Vibrational levels v = 0 to 3 of ⁷⁴Ge⁸⁰Se

The ¹Σ⁺ state of ⁷⁴Ge⁸⁰Se, not rotating, is modelled in cm⁻¹ on the whole line by

H = −0.8604 d²/dx² + V, V = 47270y² − 600y³ + 1300y⁴ + 400y⁵ + 1000y⁶, y = 1 − e⁻ˣ < 1.

Here x = 1.4(r − 2.159) for a bond length r in Å, and the reduced mass 38.401 u gives the kinetic coefficient K = 0.8604. V was fitted to CCSD(T)/def2-TZVPP energies from 1.95 to 2.46 Å (rms error 0.2 cm⁻¹ about its unrounded minimum) and made to keep a single well outside that range; the rounded numbers define H.

Enclose the eigenvalues E₀ < … < E₃. Could a single Morse curve have these 4 levels? All claims are about this model, not about experiment.

Bounds, including derived ones and any figure marked "at least", are rounded outwards (lower ones down, upper ones up). Unless stated otherwise, widths and differences come from the printed numbers.

A lower bound on E₃ from a trial function needs one on E₄ first. The Morse curve M = 47200y² lies under V, since V − M ≈ 70y² − 600y³ + 1300y⁴ + 400y⁵ + 1000y⁶ is never negative for y ≤ 1 (Sturm's theorem). Its levels, 403.0428(v + ½) − 0.8604(v + ½)², are lower bounds by the min–max principle: E₀ ≥ 201.3, E₁ ≥ 602.6, E₂ ≥ 1002.2, E₃ ≥ 1400.1 and E₄ ≥ 1796.2.

As trial functions take φ_v = exp(−(233.974 − v)x − 234.5e⁻ˣ) L_v^(467.948 − 2v)(469e⁻ˣ), with L a Laguerre polynomial. They are the eigenfunctions of a Morse curve close to 47314(y − 0.000111)², and their mean energies ε and variances σ² are rational. Kato's inequalities, ε − σ²/(β − ε) ≤ E_v ≤ ε + σ²/(ε − α) for E_(v−1) ≤ α < ε < β ≤ E_(v+1), pass each level's best bound so far to its neighbour. Going down, the first step is 1401.408467 − 0.64706/(1796.2 − 1401.408467) for E₃. Going up from E₀ ≤ 201.47097, the first step is 603.130065 + 0.2172/401.659095 for E₁.

v | ε | σ² | lower | upper
0 | 201.470964 | 0.1211 | 201.47066 | 201.47097
1 | 603.130065 | 0.2172 | 603.12952 | 603.13061
2 | 1003.108758 | 0.2678 | 1003.10808 | 1003.10943
3 | 1401.408467 | 0.64706 | 1401.40682 | 1401.41010

Lehmann's method uses all functions at once: if (H − λ)(H − 1796.2) is negative on a j-dimensional space, at least j levels lie between λ and 1796.2, and as at most 4 lie below that, E_(4−j) > λ. Take exp(−(230.974 + k)x − 234.5e⁻ˣ) for k = 0, …, N − 1, which span φ₀ to φ₃ at N = 4. With Ritz values from above, the widths, in parts per million of the fundamental (401.7 cm⁻¹), are as follows. The first row is the table above, and the others are taken before rounding. Only the first row's time includes optimizing the exponents.

functions | E₀ | E₁ | E₂ | E₃ | time
one each | 0.77 | 2.7 | 3.4 | 8.2 | 500 ms
N = 4 | 0.0070 | 0.17 | 0.69 | 3.8 | 6 ms
N = 8 | <0.001 | <0.001 | <0.001 | 0.0024 | 10 ms
N = 12 | <0.001 | <0.001 | <0.001 | <0.001 | 10 ms

Combining the same 4 functions divides the width by 110 for E₀, and by 2.2 for E₃. For v = 1, ε is provably below E_v (by 5.5×10⁻⁵), so the mean alone would have been a false upper bound. The best of these enclosures for ⁷⁴Ge⁸⁰Se, rounded outwards, are:

v | E_v | E_v − 2E_(v−1) + E_(v−2)
0 | [201.47070, 201.47071] | –
1 | [603.13012, 603.13013] | –
2 | [1003.10866, 1003.10867] | [−1.68090, −1.68086]
3 | [1401.40774, 1401.40775] | [−1.67948, −1.67944]

A Morse spectrum has equal second differences, so these levels are not one. Extrapolating it from the lowest three gives 3E₂ − 3E₁ + E₀ for v = 3. That lies in [1401.40629, 1401.40636], and is too low by at least 0.0013 cm⁻¹.

Gaps and ratios use the printed bounds unless stated. Intermediate decimals and uncertified values are each rounded from full precision.